A Delsarte–Yudin test of the harmonic frame {0, 1, 3, 7, 13} modulo 18 as a ground state of 1/r² on ℂP⁴

N = 18 pure states of a system with 5 levels act as classical particles. Unit vectors x and y have the distance r = √(1 − |⟨x,y⟩|²). The energy E sums 1/r² over all 153 pairs, and E₀ is its minimum. The candidate is the states with amplitudes ω^(ja)/√5, where ω = exp(2πi/18), a runs over 0, 1, 3, 7, 13, and j = 0, …, 17.

Bounds are rounded outwards (lower ones down, upper ones up). Unlike other decimals, differences from a bound (also as percentages) use its printed value.

Among the a, the differences 1, 2, …, 9 modulo 18 occur 1, 1, 1, 1, 1, 3, 1, 1, 0 times. So |Σ ω^(ja)|² = 3, 1, 9, 1, 3, 7, 3, 1, 9 for j = 1, …, 9, and dividing by 25 gives the squared overlaps.

With t = |⟨x,y⟩|², a pair has f(t) = 1/(1 − t). The zonal polynomials of ℂP⁴ are P₁ = (5t − 1)/4, P₂ = (21t² − 12t + 1)/10, P₃ = (84t³ − 84t² + 21t − 1)/20, … Decimals are calculated from unrounded values, and then rounded.
t | partners n | f | P₁ | P₂ | P₃
1/25 | 6 | 25/24 | −1/5 | 173/3125 | −1129/78125
3/25 | 6 | 25/22 | −1/10 | −43/3125 | 3559/156250
7/25 | 2 | 25/18 | 1/10 | −223/3125 | 1081/156250
9/25 | 3 | 25/16 | 1/5 | −187/3125 | −1591/78125
So E/N = ½ Σ n f = 32525/3168. The candidate's structure factors S_k = 1 + Σ n P_k are S₁ = 0, S₂ = 2898/3125, S₃ = 78336/78125, so it's a 1-design. Any configuration's S_k are sums of squares, and for h = Σ c_k P_k,
2E/N = 18c₀ − h(1) + Σ n (f − h) + Σ_(k≥1) c_k S_k.
A bound needs h ≤ f and c₁, c₂, … ≥ 0.

Interpolating f at its own 1/25, 1/25, 3/25, 3/25, 7/25, 7/25, 9/25, 9/25 gives Newton coefficients 25/24, 625/576, 15625/12672, 390625/278784, 1.94608, 2.70288, 4.22325, 6.59883, and h = 1.32958 + 1.93163 P₁ + 2.27778 P₂ + 2.1346 P₃ + 1.51909 P₄ + 0.772664 P₅ + 0.25277 P₆ + 0.0407168 P₇. It proves E₀/N ≥ 6.836, and misses the candidate by (c₂S₂ + c₃S₃ + c₄S₄ + c₅S₅ + c₆S₆ + c₇S₇)/2 ≈ 3.43.

With S₁ = 0 the 17 partners have the mean t = 13/85, so Jensen's inequality suggests a tangent there. At t = 13/85, f = 85/72 and f′ = 7225/5184, so the tangent is h = 1615/1296 + (1445/1296) P₁. The slack f − h = (7225/5184)(t − 13/85)²/(1 − t) is nonnegative on [0, 1). Hence E₀/N ≥ (18c₀ − h(1))/2 = (18 × 1615/1296 − 85/36)/2, and
10.034 ≤ E₀/N ≤ 10.267.

These bounds differ by 0.233, which is 22% of the 1.07 saved over random positions. Of the slack, 23.9% comes from t = 1/25, 2.2% from t = 3/25, 13.5% from t = 7/25 and 60.4% from t = 9/25. The candidate is not a ground state: numerical descent reaches a verified E/N ≤ 10.038, which is below the candidate's E/N by 0.229, or 98% of the gap. So 10.034 ≤ E₀/N ≤ 10.038.